Stacking of close-packed layers, with V₂, V₃, V₄ and V₆

An infinite stack of close-packed layers has each layer in position A, B or C, unlike the one below. Let δₖ be 1 if layers i − k and i have the same position, and 0 otherwise. The energy is the sum over i of w = V₂δ₂ + V₃δ₃ + V₄δ₄ + V₆δ₆. Bound the least energy per layer, E₀, over all sequences, for (V₂, V₃, V₄, V₆) = (4, 8, −2, −7), (1, 3, 1, −2) and (2, −2, 7, 8).

Call a layer h if its two neighbours have the same position, and c otherwise. Then δ₂ = 1 after h, δ₃ = 1 after cc, δ₄ = 1 after chc, hch or hhh and δ₆ = 1 after ccccc, cchcc, chcch, chchh, chhhc, hcchc, hchch, hchhh, hhchc, hhhch or hhhhh. A sequence is a walk v → v′ on 16 states, the last four symbols, and w(x) is the cost of appending x. For any function u, u(v′) − u(v) telescopes, so E₀ ≥ min [w + u(v′) − u(v)] over all steps. Any cycle's mean cost is an upper bound, and the best u reaches the minimum mean cycle.

For (4, 8, −2, −7), no step is cheaper than appending c to hcch, so E₀ ≥ −2 − 7 = −9. Let fₖ(v) = min [w + fₖ₋₁(v′)], with f₀ = 0, be the least cost of k steps from v.

v | w(c) | w(h) | f₁ | f₂ | f₃ | f₄ | f₅
cccc | 1 | 4 | 1 | 2 | 3 | 0 | −9
ccch | −2 | 4 | −2 | −1 | −4 | −13 | −15
cchc | 1 | 2 | 1 | −2 | −11 | −13 | −18
cchh | 0 | 2 | 0 | −5 | −10 | −19 | −24
chcc | 8 | −3 | −3 | −12 | −11 | −14 | −23
chch | −2 | −3 | −3 | −8 | −15 | −20 | −29
chhc | 8 | 2 | 2 | −7 | −12 | −15 | −20
chhh | −7 | 2 | −7 | −12 | −21 | −26 | −29
hccc | 8 | 4 | 4 | 2 | 3 | 0 | −9
hcch | −9 | 4 | −9 | −8 | −11 | −20 | −22
hchc | 8 | −5 | −5 | −8 | −13 | −20 | −25
hchh | 0 | −5 | −5 | −12 | −17 | −26 | −31
hhcc | 8 | 4 | 4 | −5 | −4 | −7 | −16
hhch | −9 | 4 | −9 | −14 | −17 | −22 | −29
hhhc | 8 | −5 | −5 | −14 | −19 | −22 | −27
hhhh | 0 | −5 | −5 | −10 | −15 | −20 | −25

Cutting the walk into free pieces of k steps gives E₀ ≥ min fₖ/k = −9, −7, −7, −13/2, −31/5. Karp's algorithm finds the cycle (chchhh) = 6H, which gives E₀ ≤ −17/3, leaving gaps of 30%, 12%, 12%, 7.6%, 4.8%. Gaps are relative to the full range of the energy per layer, from the minimum to the maximum mean cycle, 11. Take u = min [fₖ + (17/3)k] over k = 0 to 5. Then no excess Δ = w + u(v′) − u(v) + 17/3 is negative:

v | u | Δ(c) | Δ(h)
cccc | 0 | 20/3 | 29/3
ccch | 0 | 11/3 | 29/3
cchc | 0 | 6 | 7
cchh | 0 | 17/3 | 11/3
chcc | −2/3 | 43/3 | 0
chch | −2/3 | 13/3 | 0
chhc | 0 | 41/3 | 13/3
chhh | −4 | 0 | 35/3
hccc | 0 | 41/3 | 29/3
hcch | −10/3 | 0 | 13
hchc | 0 | 13 | 0
hchh | −10/3 | 9 | 0
hhcc | 0 | 41/3 | 19/3
hhch | −10/3 | 0 | 29/3
hhhc | −8/3 | 49/3 | 0
hhhh | 0 | 3 | 2/3

Δ vanishes along chhh → hhhc → hhch → hchc → chch → hchh → chhh, which repeats (chchhh), the polytype 6H with layers ABCBAB, so E₀ = (2V₂ + 2V₄ + 3V₆)/3 = −17/3. No other cycle ties. A cheapest fault, …(chchhh) chchchhh (chchhh)…, pays 13/3 on chch → hchc. Now vary V₄ alone. As E₀ is concave, certificates at the crossings and limits (not shown) prove the whole table.

a ground state | E₀ | range
(h) = 2H | V₄ − 3 | V₄ ≤ −4
(chchhh) = 6H | (2V₄ − 13)/3 | −4 ≤ V₄ ≤ 4
(cch) = 6H | (V₄ − 9)/3 | 4 ≤ V₄ ≤ 12
(c) = 3C | 1 | V₄ ≥ 12

For (1, 3, 1, −2), no step is cheaper than appending c to chhh, so E₀ ≥ −2.

v | w(c) | w(h) | f₁ | f₂ | f₃ | f₄ | f₅
cccc | 1 | 1 | 1 | 2 | 2 | 2 | 1
ccch | 1 | 1 | 1 | 1 | 1 | 0 | 0
cchc | 1 | 2 | 1 | 0 | −1 | −1 | −1
cchh | 0 | 2 | 0 | 0 | 0 | −1 | −1
chcc | 3 | −1 | −1 | −2 | −1 | −2 | −3
chch | 1 | −1 | −1 | −1 | −3 | −3 | −4
chhc | 3 | 2 | 2 | 1 | 1 | 0 | 0
chhh | −2 | 2 | −2 | −2 | −3 | −3 | −4
hccc | 3 | 1 | 1 | 2 | 2 | 2 | 1
hcch | −1 | 1 | −1 | 0 | −1 | −2 | −2
hchc | 3 | 0 | 0 | −1 | −1 | −3 | −3
hchh | 0 | 0 | 0 | −2 | −2 | −3 | −3
hhcc | 3 | 1 | 1 | 0 | 1 | 0 | −1
hhch | −1 | 1 | −1 | −1 | −2 | −2 | −4
hhhc | 3 | 0 | 0 | −1 | −1 | −2 | −2
hhhh | 0 | 0 | 0 | 0 | −1 | −1 | −2

So E₀ ≥ min fₖ/k = −2, −1, −1, −3/4, −4/5. Karp's algorithm finds the cycle (chchhh) = 6H, which gives E₀ ≤ −2/3, leaving gaps of 50%, 13%, 13%, 3.1%, 5.0%. Gaps are relative to the full range, 8/3. Take u = min [fₖ + (2/3)k] over k = 0 to 5. Then no excess Δ = w + u(v′) − u(v) + 2/3 is negative:

v | u | Δ(c) | Δ(h)
cccc | 0 | 5/3 | 5/3
ccch | 0 | 5/3 | 5/3
cchc | 0 | 1 | 5/3
cchh | 0 | 2/3 | 4/3
chcc | −2/3 | 13/3 | 0
chch | −1 | 7/3 | 0
chhc | 0 | 11/3 | 2
chhh | −4/3 | 0 | 4
hccc | 0 | 11/3 | 5/3
hcch | −1/3 | 0 | 2
hchc | −1/3 | 10/3 | 0
hchh | −2/3 | 4/3 | 0
hhcc | 0 | 11/3 | 4/3
hhch | −2/3 | 0 | 5/3
hhhc | 0 | 11/3 | 0
hhhh | 0 | 2/3 | 2/3

Δ vanishes along chhh → hhhc → hhch → hchc → chch → hchh → chhh, which repeats (chchhh), the polytype 6H with layers ABCBAB, so E₀ = (2V₂ + 2V₄ + 3V₆)/3 = −2/3. No other cycle ties. A cheapest fault, …(chchhh) chhh (chchhh)…, pays 5/3 on hhch → hchh. Now vary V₄ alone.

a ground state | E₀ | range
(h) = 2H | V₄ − 1 | V₄ ≤ −1
(chchhh) = 6H | (2V₄ − 4)/3 | −1 ≤ V₄ ≤ 2
(cch) = 6H | (V₄ − 2)/3 | 2 ≤ V₄ ≤ 5
(c) = 3C | 1 | V₄ ≥ 5

For (2, −2, 7, 8), no step is cheaper than appending c to chcc, so E₀ ≥ −2.

v | w(c) | w(h) | f₁ | f₂ | f₃ | f₄ | f₅
cccc | 6 | 2 | 2 | 4 | 4 | 2 | 0
ccch | 7 | 2 | 2 | 2 | 0 | −2 | −4
cchc | 6 | 9 | 6 | 4 | 2 | 4 | 6
cchh | 0 | 9 | 0 | −2 | −4 | −6 | −4
chcc | −2 | 10 | −2 | −4 | −2 | 0 | 0
chch | 7 | 10 | 7 | 5 | 3 | 1 | 3
chhc | −2 | 9 | −2 | −4 | −6 | −4 | −2
chhh | 8 | 9 | 8 | 6 | 4 | 2 | 3
hccc | −2 | 2 | −2 | 0 | 2 | 2 | 0
hcch | 15 | 2 | 2 | 2 | 0 | −2 | −4
hchc | −2 | 17 | −2 | −4 | −6 | −4 | −2
hchh | 0 | 17 | 0 | −2 | −4 | −6 | −4
hhcc | −2 | 2 | −2 | −4 | −2 | 0 | 0
hhch | 15 | 2 | 2 | 2 | 0 | −2 | −4
hhhc | −2 | 17 | −2 | −4 | −6 | −4 | −2
hhhh | 0 | 17 | 0 | −2 | −4 | −6 | −4

So E₀ ≥ min fₖ/k = −2, −2, −2, −3/2, −4/5. Karp's algorithm finds the cycle (cccchh) = 18R, which gives E₀ ≤ −1/3, leaving gaps of 9.6%, 9.6%, 9.6%, 6.7%, 2.7%. Gaps are relative to the full range, 52/3. Take u = min [fₖ + (1/3)k] over k = 0 to 5. Then no excess Δ = w + u(v′) − u(v) + 1/3 is negative:

v | u | Δ(c) | Δ(h)
cccc | 0 | 19/3 | 0
ccch | −7/3 | 29/3 | 0
cchc | 0 | 3 | 28/3
cchh | −14/3 | 0 | 14
chcc | −10/3 | 0 | 34/3
chch | 0 | 7/3 | 17/3
chhc | −5 | 0 | 12
chhh | 0 | 10/3 | 14/3
hccc | −5/3 | 0 | 5/3
hcch | −7/3 | 53/3 | 0
hchc | −5 | 0 | 67/3
hchh | −14/3 | 0 | 22
hhcc | −10/3 | 0 | 10/3
hhch | −7/3 | 38/3 | 0
hhhc | −5 | 0 | 20
hhhh | −14/3 | 0 | 52/3

Δ vanishes along cchh → chhc → hhcc → hccc → cccc → ccch → cchh, which repeats (cccchh), the polytype 18R with layers ABCABCBCABCACABCAB, so E₀ = (2V₂ + 3V₃)/6 = −1/3. No other cycle ties. A cheapest fault, …(cccchh) ccchh (cccchh)…, pays 5/3 on hccc → ccch. Now vary V₄ alone.

a ground state | E₀ | range
(ch) = 4H | 5 + V₄ | V₄ ≤ −10
(ccchch) = 18R | V₄/2 | −10 ≤ V₄ ≤ −4
(cccchch) = 7H | (3V₄ − 2)/7 | −4 ≤ V₄ ≤ −1/9
(cccchh) = 18R | −1/3 | V₄ ≥ −1/9